Ground state of 20 particles with the Yukawa repulsion exp(−0.5r)/r in a 3D harmonic trap

20 identical classical particles move in 3 dimensions, each with the energy U = ρ²/2 at distance ρ from the centre. Each of the 190 pairs adds v = exp(−0.5r)/r, with r the straight-line distance. Enclose the lowest energy E₀ over all configurations.

Bounds are rounded outwards (lower ones down, upper ones up). Gaps come from the printed bounds.

The tangent in r² at r = 2.38 gives v ≥ 0.26779 − 0.024711r² (rounded outwards). As Σ_pairs r² ≤ 20 Σρ², each particle is left with U − 0.49422ρ² ≥ 0, and E₀ ≥ 50.88.

The best of 600 numerical descents (point group C2v), with its particles grouped by ρ, and with distances and energies from the unrounded positions:
particles | ρ | nearest r | ΣU | Σv within
1 | 0.0003 | 1.771 | 3×10⁻⁸ | 0
19 | 1.77 to 1.8 | 1.36 to 1.52 | 30.266 | 26.058
Pairs between rows add 4.361. The total, verified and rounded up, gives E₀ ≤ 60.69.

Let K(x, x′) = Σ_m K_m(ρ, ρ′) P_m(cos γ), with Legendre polynomials of the angle γ at the centre. If each K_m is a positive semidefinite form in a few functions of ρ, then Σ_ij K, with i = j included, is a sum of squares. Subtracting it and sharing the one-body terms among the pairs gives E₀ ≥ 190 min [v − 2K(x, x′) + W(x) + W(x′)] with W = [U − K(x, x)]/19. With functions adapted to the trial configuration above, a semidefinite program picks K at sampled positions, and the minimum is then bounded rigorously on small cells, and far out by the growth of U. Its dual, the relaxed optimum, is a pair distribution that no configuration need have. The table gives its (uncertified) particle count and mean ρ in zones cut midway between the rows above. Gaps are relative to 20a|v′(a)| = 12.2, with a = 1.39 the median nearest distance.
functions for m = 0, 1, … | relaxed optimum | lower bound | gap | seconds
3 1 1 1 | 1.24 at 0.79, 18.76 at 1.64 | 56.09 | 38% | 5.4
4 2 2 1 1 | 0.32 at 0.05, 19.68 at 1.72 | 59.74 | 7.8% | 6.2
4 3 2 2 1 1 1 | 1.2 at 0.2, 18.8 at 1.78 | 60.37 | 2.6% | 6.6
5 4 3 3 2 2 2 1 1 | 1.04 at 0.04, 18.96 at 1.79 | 60.57 | 0.98% | 6.4
6 4 4 3 3 3 2 2 1 1 1 0 1 | 1.06 at 0.09, 18.94 at 1.79 | 60.58 | 0.90% | 7.8

A harmonic costs nothing on a thin shell where its own sum vanishes. On the trial's largest row, the unrounded angles give Σ_ij P_m(cos γ) = 2×10⁻⁷, 0.03, 0.07, 0.26, 0.3, 2.75, 39.35, 68.94, 14.17, 2.84, 4.56, 6.54 for m = 1 to 12. Of the best kernel's gap of 0.11 (with shares from unrounded values), 31% is the trial's Σ_ij K, led by m = 4 (8%), m = 6 (8%), m = 5 (4%) and m = 3 (4%). Passing from sampled positions to whole cells loses 6%, and the rest is pairs above the minimum.

The number n of particles with ρ < 0.875 is 1 in the trial and 1.06 in the best kernel's relaxed optimum. Once n is fixed, pairs with two, one or no particles there can have separate minima. For n = 1 a new kernel gives 19 × 0.3173 + 171 × 0.31898 ≥ 60.57. One more kernel is made for n = 0 and one for n = 2 to 20 together (21 s in all), and each n takes the best bound from any kernel, the earlier ones included:
n | E, at least
0 | 60.76
1 | 60.58
2 | 60.63
3 | 60.74
4 to 20 | 60.89
Bounds above 60.69 rule out all but n = 1 and 2 for a ground state. In all, 60.58 ≤ E₀ ≤ 60.69, a gap of 0.90% against the tangent's 80%.